Young-diagram inequalities for an SU(4) strip with two sites, one pentagon and one hexagon per cell

For each n ∈ ℤ, the sites aₙ and bₙ have four states (colours), P swaps two sites, and

H = Σₙ [P(aₙ, aₙ₊₁) + P(aₙ, bₙ₊₁) + P(bₙ, aₙ₊₂)].

Bound the ground-state energy per cell, e, in exact rationals.

Bounds are rounded outwards (lower ones down, upper ones up), but values after ≈ are rounded to the nearest. The gap and percentages come from the printed bounds.

Averaged over n, let x = ⟨P(aₙ, aₙ₊₁)⟩ and y = ⟨P(aₙ, bₙ₊₁) + P(bₙ, aₙ₊₂)⟩/2, so that e = x + 2y. A block here is two groups of sites, with one coupling inside each and one between them. The sum P(A) of all swaps in a group equals Σ(column − row) over the boxes of its Young diagram, which has at most four rows and is written by row lengths. The swaps across are P(A; B) = P(A ∪ B) − P(A) − P(B), and α⊗β → γ gives the diagrams of A, B and A ∪ B. A block's lowest level, averaged over its images under the lattice's symmetries, is a linear inequality on the means, and a linear program combines these.

Single bonds give x ≥ −1 and y ≥ −1, so e ≥ −1 − 2 = −3. Such blocks of three or four gain nothing in x and y alone.

Blocks of five sites:
- P(b₁, a₂, a₄, b₄; a₃) is least for [211]⊗[1] → [2111], at −5 + 2 = −3, so x + y ≥ −3/2 (the last optimum had −2).
Then e = (x + y) + y ≥ −3/2 − 1 = −5/2 = −2.5. An optimal point is x = −1/2, y = −1. Such blocks of six gain nothing in x and y alone.

Bring in the uncoupled p = ⟨P(aₙ, bₙ) + P(bₙ, aₙ₊₁)⟩/2 and q = ⟨P(aₙ, aₙ₊₃)⟩, which must cancel in the end:
- 2P(a₂, b₂; a₁) − P(a₂, b₂) is least for [11]⊗[1] → [111], at 2(−3 + 1) − (−1) = −3, tied with [2]⊗[1] → [21], so 2x + 2y − p ≥ −3.
- P(b₁, a₂, b₂, a₄; a₁, a₃) is least for [211]⊗[2] → [2211], at −5 + 2 − 1 = −4, tied with [22]⊗[11] → [2211], [22]⊗[2] → [222] and [31]⊗[11] → [3111], so 3x + 2y + 2p + q ≥ −4.
- 2P(a₁, a₄; b₂) − P(a₁, a₄) is least for [11]⊗[1] → [111], at 2(−3 + 1) − (−1) = −3, tied with [2]⊗[1] → [21], so 4y − q ≥ −3.
Then e = (2/7)(2x + 2y − p) + (1/7)(3x + 2y + 2p + q) + (4/7)y + (1/7)(4y − q) ≥ −6/7 − 4/7 − 4/7 − 3/7 = −17/7 ≈ −2.4286. An optimal point is x = −3/7, y = −1, p = 1/7, q = −1.

All two-group blocks of up to six among seven consecutive sites (ordered a₁, b₁, a₂, …), with 9 unknowns, give e ≥ −448/187 ≈ −2.3957 from 8 inequalities, a separate certificate that is not printed. The uncoupled p and q were picked with hindsight, by trying subsets of the means in this program's certificate.

From above, take products of antisymmetrized blocks. A swap is −1 inside one, and between blocks its mean is the chance of equal colours. Periods of 1, 2, 3 and 4 cells were searched.
- Single sites, repeated every two cells: give colour 1 to a₁, colour 2 to b₁, b₂ and colour 3 to a₂. Then x = 0 and y = 0, so e ≤ 0.
- Pairs, repeated every two cells: antisymmetrize b₁a₃ in colours {1, 2} and b₂a₄ in colours {3, 4}. Then x = 0 and y = (2×0 − 2×1)/4 = −1/2, so e ≤ −1.
- Up to four sites, repeated every two cells: antisymmetrize a₁a₂b₂b₃ in a singlet. Then x = (−1 + 1/4)/2 = −3/8 and y = (−2×1 + 2×1/4)/4 = −3/8, so e ≤ −9/8 = −1.125.

Numerically, weighted clusters of 8 sites certify e ≥ −2.260 (0.9 s), and a matrix-product state of bond dimension 32 certifies e ≤ −1.514 (13 s). The gap between the rational bounds −448/187 (from all two-group blocks) and −9/8 is 1.27, about 56% of the best upper bound's depth below the infinite-temperature energy of 0.75.

The matrix-product state has x = −0.280, y = −0.617, p = 0.194 and q = 0.004 (uncertified).

With coupling J on the y bonds, e = x + 2Jy. Leaving out the uncoupled pairs, the inequalities above give:

J | optimal x, y | e ≥
0 to 1/2 | −1, −1/2 | −1 − J
1/2 to 4 | −1/2, −1 | −1/2 − 2J